An image state outside a metal in a parallel magnetic field

The image charge is 1, and its plane lies β = 1 behind the wall, so v = 0.25/(z + 1). In atomic units H = −½ d²/dz² + V on the continuum z > 0, with a hard wall at 0 and V = −v + 0.000002z², for B = 0.002 and an orbit centred on the wall. Enclose E, the lowest level.

Bounds are rounded outwards (lower ones down, upper ones up), and coefficients so as to lower each tangent and raise the parabola. Gaps and percentages come from the printed numbers.

Near 0, v ≈ 0.25 − 0.25z, and far out v ≈ 0.25/z − 0.25/z². Since V ≥ −0.25/z, the Coulomb level with no nodes, n = 1, gives E ≥ −0.25²/(2·1²) = −1/32. V is convex in 1/z, so it lies above its tangent at z = 5.5, −0.00574 − 0.1797/z. Hence E ≥ −0.00574 − 0.1797²/(2·1²) ≥ −0.02189. V is concave in z², so it lies below the parabola −0.03305 + 0.0001054z² that touches at z = 10. Its frequency is ω = √0.0002108, so E ≤ −0.03305 + 1.5ω ≤ −0.01127.

The positive function ψ = z (z + 1.6)^(0.288) exp(−0.201z) has
  Hψ/ψ = V − 0.0202005 + 0.021/z + 0.237888/(z + 1.6) + 0.102528/(z + 1.6)².
Interval arithmetic shows that this exceeds −0.0195 everywhere, so by Barta's theorem E does too.
Some values, each from the unrounded v:
z | z·v | V | tangent | parabola | Hψ/ψ
0.3 | 0.0577 | −0.192 | −0.605 | −0.0330 | 0.0111
0.9 | 0.118 | −0.132 | −0.205 | −0.0330 | −0.0169
2 | 0.167 | −0.0833 | −0.0956 | −0.0326 | −0.0190
4 | 0.200 | −0.0500 | −0.0507 | −0.0314 | −0.0192
6 | 0.214 | −0.0356 | −0.0357 | −0.0293 | −0.0193
9 | 0.225 | −0.0248 | −0.0257 | −0.0245 | −0.0194
10 | 0.227 | −0.0225 | −0.0237 | −0.0225 | −0.0194
20 | 0.238 | −0.0111 | −0.0147 | 0.00911 | −0.0190
40 | 0.244 | −0.00290 | −0.0102 | 0.136 | −0.0168

Temple's E ≥ ⟨H⟩ − variance/(ρ − ⟨H⟩) needs a floor ρ under all but one level. The tangent at z = 16, with n = 2, gives 0.00067 − 0.2379²/(2·2²) ≥ −0.00641. That is used as ρ. The trial φ = z (1 + 0.28z)exp(−0.28z) has Hφ = z (0.1176 − 0.010976z)exp(−0.28z) + Vφ, so ⟨H⟩ ≈ 0.0168000 − 0.0358841 + 0.0001476 = −0.0189365, the first term being kinetic, with variance 1.68e-5. Subtracting 1.68e-5/0.0125 gives E ≥ −0.0203.

Lehmann's and Ritz's bounds from z (1 + αz)exp(−αz), with a geometric sequence of α chosen afresh in each row. The moments (uncertified) are Ritz's, and the variance is that of the mixture with the highest Temple bound. Gaps are relative to the last ⟨v⟩.
functions | first α | ratio | ⟨z⟩ | ⟨v⟩ | variance | lower | upper | gap/⟨v⟩ | seconds, given the α
1 | 0.28 | – | 7.65 | 0.0359 | 1.7e-5 | −0.0203 | −0.0189 | 0.042 | 0.01
2 | 0.24 | 3 | 8.65 | 0.0331 | 1.4e-6 | −0.01931 | −0.01920 | 0.0033 | 0.01
3 | 0.24 | 2 | 8.50 | 0.0335 | 1.3e-7 | −0.0192273 | −0.0192178 | 2.9e-4 | 0.02
5 | 0.06 | 2 | 8.60 | 0.0333 | 5.9e-8 | −0.0192265 | −0.0192219 | 1.4e-4 | 0.02
8 | 0.1 | 1.5 | 8.61 | 0.0333 | 4.8e-10 | −0.019222308 | −0.019222275 | 9.9e-7 | 0.03
12 | 0.2 | 1.2 | 8.61 | 0.0333 | 2.7e-11 | −0.0192222790 | −0.0192222768 | 6.6e-8 | 0.05

So −0.0192222790 ≤ E ≤ −0.0192222768. Half of the variance comes from z < 2.7 with one function, and from z < 1.1 with 12. Relative to ⟨v⟩, the earlier lower bounds fall short of the best upper one by 36% (Coulomb), 8.0% (tangent) and 0.83% (Barta).

Some low levels:
level | tangent | parabola | lower | upper
1 | −0.02189 | −0.01127 | −0.019223 | −0.019222
2 | −0.00641 | 0.00046 | −0.004346 | −0.004345
3 | −0.00134 | 0.006058 | 0.001953 | 0.001955
4 | 0.00199 | 0.010845 | 0.007022 | 0.007037